Barta and Temple with polynomials for a Coulomb-plus-quadratic potential in a disc

(a) A particle in the unit disc, with ψ = 0 on the boundary, has H = −∇² + V with V = −2/r − 30r² (ħ²/2m = 1). E₀ is its lowest energy with angular momentum ℓ = 1. Enclose E₀.
(b) As in (a), with V = −4/r − 30r².

Bounds are rounded outwards (lower ones down, upper ones up), the second level without V is rounded down, and energy variances are rounded up. Gaps and percentages come from the rounded numbers as printed.

(a) Writing ψ = re^(iθ)f(r) makes f a radial function in 4 dimensions, with ∇²f = f″ + 3f′/r and weight r³.

If f > 0 inside, Barta's inequality gives E₀ ≥ inf U, where U = Hf/f.

For f = (1 − r)(1 + r/3) = 1 − 2r/3 − r²/3, Hf = 4 + 2r/3 − 30r² + 20r³ + 10r⁴, and
  (1 − r)(3 + r)(U + 14/5) = 102/5 − 18r/5 − 464r²/5 + 60r³ + 30r⁴ = (r − 7/10)²(33/10 + 102r + 30r²) + 32(r − 153/200)² + 279/5000 ≥ 0
so E₀ ≥ −14/5 = −2.8.

Without V the second level of this sector is j² > 49, with j the second zero of the Bessel function of order 1. As for hydrogen, −(1/10)∇² − 2/r ≥ −(2/3)²/(1/10) = −40/9, which leaves 9/10 of the kinetic energy. As
  V + 2/r + 30 = 30 − 30r² = 30(1 − r²) ≥ 0
H's second level is E₁ ≥ 441/10 − 40/9 − 30 > 9 = ρ. If E₁ ≥ ρ, then (H − E₀)(H − ρ) ≥ 0, so a state of mean energy η < ρ and variance σ² gives Temple's bounds η − σ²/(ρ − η) ≤ E₀ ≤ η.

For f = 1 + r/2 − 5r²/2 + r³, Hf = −7/(2r) + 19 − 10r − 32r² − 15r³ + 75r⁴ − 30r⁵. Averaging over the normalized measure, ⟨rⁿ⟩ = 4/(n + 4). Then
  ‖f‖² = ⟨1 + r − 19r²/4 − r³/2 + 29r⁴/4 − 5r⁵ + r⁶⟩ = 1 + 4/5 − 19/6 − 2/7 + 29/8 − 20/9 + 2/5 = 379/2520
  (f, Hf) = ⟨−7/(2r) + 69/4 + 33r/4 − 88r² + 13r³ + 275r⁴/2 + 13r⁵ − 435r⁶/2 + 150r⁷ − 30r⁸⟩ = −14/3 + 69/4 + 33/5 − 176/3 + 52/7 + 275/4 + 52/9 − 87 + 600/11 − 10 = 64/3465
  ‖Hf‖² = ⟨49/(4r²) − 133/r + 431 − 156r − 1011r² − 455r³ + 4384r⁴ − 1680r⁵ − 3975r⁶ − 330r⁷ + 6525r⁸ − 4500r⁹ + 900r¹⁰⟩ = 49/2 − 532/3 + 431 − 624/5 − 674 − 260 + 2192 − 2240/3 − 1590 − 120 + 2175 − 18000/13 + 1800/7 = 2027/910
so η = (64/3465)/(379/2520) = 512/4169 and σ² = (2027/910)/(379/2520) − (512/4169)² < 14.8. Thus E₀ ≥ 512/4169 − 14.8/(9 − 512/4169) > −1.545.

So −1.545 ≤ E₀ ≤ 0.123, a gap of 11% of the kinetic energy (15.2). Numerically (uncertified) E₀ ≈ 0.0809. On the same scale the lower bounds −2.800 and −1.545 miss it by 19% and 11%, and the upper by 0.28%.

(b) For f = (1 − r)(1 − r/3) = 1 − 4r/3 + r²/3, Hf = 8/3 − 4r/3 − 30r² + 40r³ − 10r⁴, and
  (3 − r)(1 − r)(U + 42/5) = 166/5 − 188r/5 − 408r²/5 + 120r³ − 30r⁴ = (r − 4/5)²[r(72 − 30r) + 742/15] + (10/3)(r − 17/25)² ≥ 0
so E₀ ≥ −42/5 = −8.4.

For f = (1 − r)(1 − r/2 + r²) = 1 − 3r/2 + 3r²/2 − r³, Hf = 1/(2r) − 6 + 9r − 26r² + 45r³ − 45r⁴ + 30r⁵, and
  r(1 − r)(2 − r + 2r²)(U + 69/10) = 1 + 9r/5 − 27r²/10 − 313r³/10 + 381r⁴/5 − 90r⁵ + 60r⁶ = (r − 3/5)²[60r²(r − 3/20)² + 9627/4000 + 739r/50 + 633r²/20] + (2997/4000)(r − 19/45)² ≥ 0
so E₀ ≥ −69/10 = −6.9.

As for hydrogen, −(1/5)∇² − 4/r ≥ −(4/3)²/(1/5) = −80/9, which leaves 4/5 of the kinetic energy. As
  V + 4/r + 30 = 30 − 30r² = 30(1 − r²) ≥ 0
H's second level is E₁ ≥ 196/5 − 80/9 − 30 > 0 = ρ.

For f = 1 − 2r² + r³, (H + 4)f = −4/r + 20 − 7r − 42r² + 4r³ + 60r⁴ − 30r⁵. Averaging over the normalized measure, ⟨rⁿ⟩ = 4/(n + 4). Then
  ‖f‖² = ⟨1 − 4r² + 2r³ + 4r⁴ − 4r⁵ + r⁶⟩ = 1 − 8/3 + 8/7 + 2 − 16/9 + 2/5 = 31/315
  (f, (H + 4)f) = ⟨−4/r + 20 + r − 86r² + 38r³ + 137r⁴ − 80r⁵ − 116r⁶ + 120r⁷ − 30r⁸⟩ = −16/3 + 20 + 4/5 − 172/3 + 152/7 + 137/2 − 320/9 − 232/5 + 480/11 − 10 = 197/6930
  ‖(H + 4)f‖² = ⟨16/r² − 160/r + 456 + 56r − 1663r² + 268r³ + 4348r⁴ − 2376r⁵ − 4604r⁶ + 3000r⁷ + 3360r⁸ − 3600r⁹ + 900r¹⁰⟩ = 32 − 640/3 + 456 + 224/5 − 3326/3 + 1072/7 + 2174 − 1056 − 9208/5 + 12000/11 + 1120 − 14400/13 + 1800/7 = 3516/5005
so η = −4 + (197/6930)/(31/315) = −2531/682 and σ² = (3516/5005)/(31/315) − (197/682)² < 7.06. Thus E₀ ≥ −2531/682 − 7.06/(2531/682) > −5.62.

So −5.62 ≤ E₀ ≤ −3.71, a gap of 13% of the kinetic energy (14.9). Numerically (uncertified) E₀ ≈ −3.780. On the same scale the lower bounds −8.40, −6.90 and −5.62 miss it by 31%, 21% and 12%, and the upper by 0.47%.